An electron in an orthorhombic nanocrystal with 8 facets

In nm, the crystal is cut out by x ≤ 3, y ≤ 3 and x + z ≤ 5, with their images under all sign changes. Bound the lowest eigenvalue λ of the continuum −∇² with hard walls, and the confinement energy 38.1λ/m meV for an effective mass of m = 0.067 electron masses.

Bounds are rounded outwards (lower ones down, upper ones up). Gaps, percentages and energies in meV come from the printed bounds.

facet | copies | corners | area | distance from (0, 0, 0) | copies×area/distance
x = 3 | 2 | (3, −3, −2), (3, 3, −2), (3, 3, 2), (3, −3, 2) | 24 | 3 | 16
y = 3 | 2 | (−3, 3, −2), (−3, 3, 2), (0, 3, 5), (3, 3, 2), (3, 3, −2), (0, 3, −5) | 42 | 3 | 28
x + z = 5 | 4 | (3, −3, 2), (3, 3, 2), (0, 3, 5), (0, −3, 5) | 18√2 | 5√2/2 | 144/5

The volume is 48 + 84 + 120 = 252, and a ball of that volume has a lower level (Faber–Krahn), so λ ≥ 0.6428. A trial state that is constant on scaled copies of the surface gives λ ≤ π²Σ(area/distance)/(3×volume) ≈ π²×72.800/(3×252.00), at most 0.9505.

The section at height z or −z has the area S = 36 for 0 ≤ z ≤ 2 and 60 − 12z for 2 ≤ z ≤ 5. By Faber–Krahn in the plane it costs at least V = (2.4048255…)²π/S, so the lowest level of −f″ + Vf is a lower bound. With each slab's least V, integrate −f″ + Vf = 0.646f downwards from f(5) = 0:

down to z | largest S | V ≥ | −f′/f
4.75 | 3.000 | 6.05 | 4.44
4.5 | 6.000 | 3.02 | 2.43
4.25 | 9.000 | 2.01 | 1.74
4 | 12.00 | 1.51 | 1.37
3.75 | 15.00 | 1.21 | 1.13
3.5 | 18.00 | 1.00 | 0.948
3.25 | 21.00 | 0.865 | 0.811
3 | 24.00 | 0.757 | 0.698
2.75 | 27.00 | 0.672 | 0.600
2.5 | 30.00 | 0.605 | 0.513
2.25 | 33.00 | 0.550 | 0.433
2 | 36.00 | 0.504 | 0.358
1.75 | 36.00 | 0.504 | 0.296
1.5 | 36.00 | 0.504 | 0.243
1.25 | 36.00 | 0.504 | 0.195
1 | 36.00 | 0.504 | 0.152
0.75 | 36.00 | 0.504 | 0.112
0.5 | 36.00 | 0.504 | 0.074
0.25 | 36.00 | 0.504 | 0.038
0 | 36.00 | 0.504 | 0.0025

With no node and f still growing at the middle, λ ≥ 0.646. Among states even under x → −x, y → −y and z → −z, Liu's Crouzeix–Raviart bound (9316 faces) puts the first two levels above 0.703 and 1.77. Given the second, Lehmann–Goerisch turns each Ritz upper bound into a lower one, here with polynomials on 54 tetrahedra:

degree | functions | lower | upper | gap/upper | time
2 | 73 | 0.736 | 0.748 | 1.6% | 20 ms
3 | 243 | 0.74108 | 0.74153 | 0.061% | 40 ms
4 | 574 | 0.741251 | 0.741319 | 0.0092% | 80 ms
6 | 1935 | 0.7412807 | 0.7412902 | 0.0013% | 0.5 s

With 0.7412807 ≤ λ ≤ 0.7412902, the energy is 421.534 to 421.540 meV, of which Faber–Krahn proves 87% and the slices 87%. The lowest level that is odd under x → −x lies in [1.63430, 1.63476], by the same method, so it is 507.81 to 508.09 meV higher. The lowest level that is odd under y → −y lies in [1.56361, 1.56382], by the same method, so it is 467.61 to 467.75 meV higher. The lowest level that is odd under z → −z lies in [1.27813, 1.27828], by the same method, so it is 305.27 to 305.37 meV higher.